Bounds along a uniform stretch of H₇⁵⁺ (centred hexagon)

Two electrons move in the continuum around fixed nuclei: H(2), H(3), H(4), H(5), H(6) and H(7) go round a regular hexagon, at a distance R from H(1) at its centre. In atomic units Ĥ = h₁ + h₂ + 1/r₁₂ + 16.9641…/R, with h = −∇²/2 − 1/r_H(1) − 1/r_H(2) − 1/r_H(3) − 1/r_H(4) − 1/r_H(5) − 1/r_H(6) − 1/r_H(7), and the last term of Ĥ is the Coulomb energy among the centres. The point group is D6h, with H(1) at (0, 0, 0)R and H(2) at (1.00, 0, 0)R and the others placed by symmetry. Enclose the lowest singlet and triplet at R = 1.25, 2 and 3, and the two-electron levels between those sizes.

Bounds are rounded outwards (lower ones down, upper ones up), with a²L rounded down and the tangents' coefficients up. Gaps come from the printed numbers.

Certified lower bounds on the lowest few levels of h are:

R | 1a₁g | 1e₁u | 2a₁g | 1e₂g | 1a₂u
1.25 | −5.064 | −3.901 | −2.832 | −2.782 | −3.040
2 | −3.502 | −2.905 | −2.423 | −2.368 | −2.291
3 | −2.5274 | −2.1754 | −2.0046 | −1.9282 | −1.7399

The electrons' repulsion is positive, so filling those levels gives a lower bound, called bare. Bazley's bound restores part of the repulsion, by the Cauchy–Schwarz inequality 1/r₁₂ ≥ (Q r₁₂ Q)⁻¹ on a set Q of orbital pairs. Correlated Gaussians give the upper bound. If that lies below Bazley's bound ρ on the next level of the same symmetry (or a later one, if several are treated together), their residual, weighted by the inverse kinetic energy, gives a third lower bound (Temple and Lehmann). The lowest singlet has no node and so is totally symmetric, while for other spins the lower bounds are taken over every symmetry and Gaussians are tried in the likeliest. The leading configurations' weights are uncertified. These first tables omit the Coulomb energy among the centres, and give in brackets the gap to the upper bound as a share of the trial function's mean electron repulsion W.

R | lowest singlet found | W | bare | Bazley | ρ | best enclosure
1.25 | ¹A₁g (1a₁g)² 97% | 0.803 | −10.128 | −9.283 (4.3%) | −7.246 | [−9.24882668, −9.24881671] (0.0012%)
2 | ¹A₁g (1a₁g)² 93%, 1a₁g 2a₁g 3% | 0.548 | −7.004 | −6.399 (3.9%) | −5.414 | [−6.377563, −6.377380] (0.033%)
3 | ¹A₁g (1a₁g)² 84%, 1a₁g 2a₁g 11% | 0.390 | −5.0548 | −4.5910 (3.6%) | −4.116 | [−4.5768863, −4.5768331] (0.014%)

R | lowest triplet found | W | bare | Bazley | ρ | best enclosure
1.25 | ³E₁u 1a₁g 1e₁u 99% | 0.565 | −8.965 | −8.388 (1.6%) | −6.622 | [−8.3790609, −8.3790242] (0.0065%)
2 | ³E₁u 1a₁g 1e₁u 98% | 0.396 | −6.407 | −5.998 (2.0%) | −4.953 | [−5.990633, −5.990206] (0.11%)
3 | ³E₁u 1a₁g 1e₁u 96% | 0.287 | −4.7028 | −4.4005 (1.4%) | −3.915 | [−4.396490, −4.396339] (0.053%)

R | triplet − singlet with Bazley's bounds | with the best
1.25 | [0.86081671, 0.9039758] | [0.86975581, 0.86980248]
2 | [0.379380, 0.408794] | [0.386747, 0.387357]
3 | [0.1763331, 0.194661] | [0.1803431, 0.1805473]

Scaling lengths by R turns R²Ĥ into a kinetic energy plus R times a fixed potential, so for the total energy R²E is concave. At each size a, adding the centres' unrounded energy gives totals L ≤ E ≤ U. Chords of a²L bound R²E from below, and the trial function, of kinetic energy T, gives the tangent a²T + a(U − T)R from above. U is raised by 0.0001, which covers the rounding of T for R ≥ a/2.

a | singlet [L, U] | T | a²L | tangent | halfway to the next size
1.25 | [4.3224, 4.3226] | 2.1382 | 6.7537 | 3.3410 + 2.7305R | E(1.625) ∈ [2.872, 2.936]
2 | [2.1044, 2.1048] | 1.2158 | 8.4176 | 4.8632 + 1.7780R | E(2.5) ∈ [1.449, 1.489]
3 | [1.0778, 1.0780] | 0.8112 | 9.7002 | 7.3008 + 0.8004R | —

a | triplet [L, U] | T | a²L | tangent | halfway to the next size
1.25 | [5.1922, 5.1924] | 2.7016 | 8.1128 | 4.2213 + 3.1135R | E(1.625) ∈ [3.423, 3.500]
2 | [2.4914, 2.4920] | 1.5239 | 9.9656 | 6.0956 + 1.9362R | E(2.5) ∈ [1.703, 1.749]
3 | [1.2582, 1.2585] | 0.9926 | 11.3238 | 8.9334 + 0.7977R | —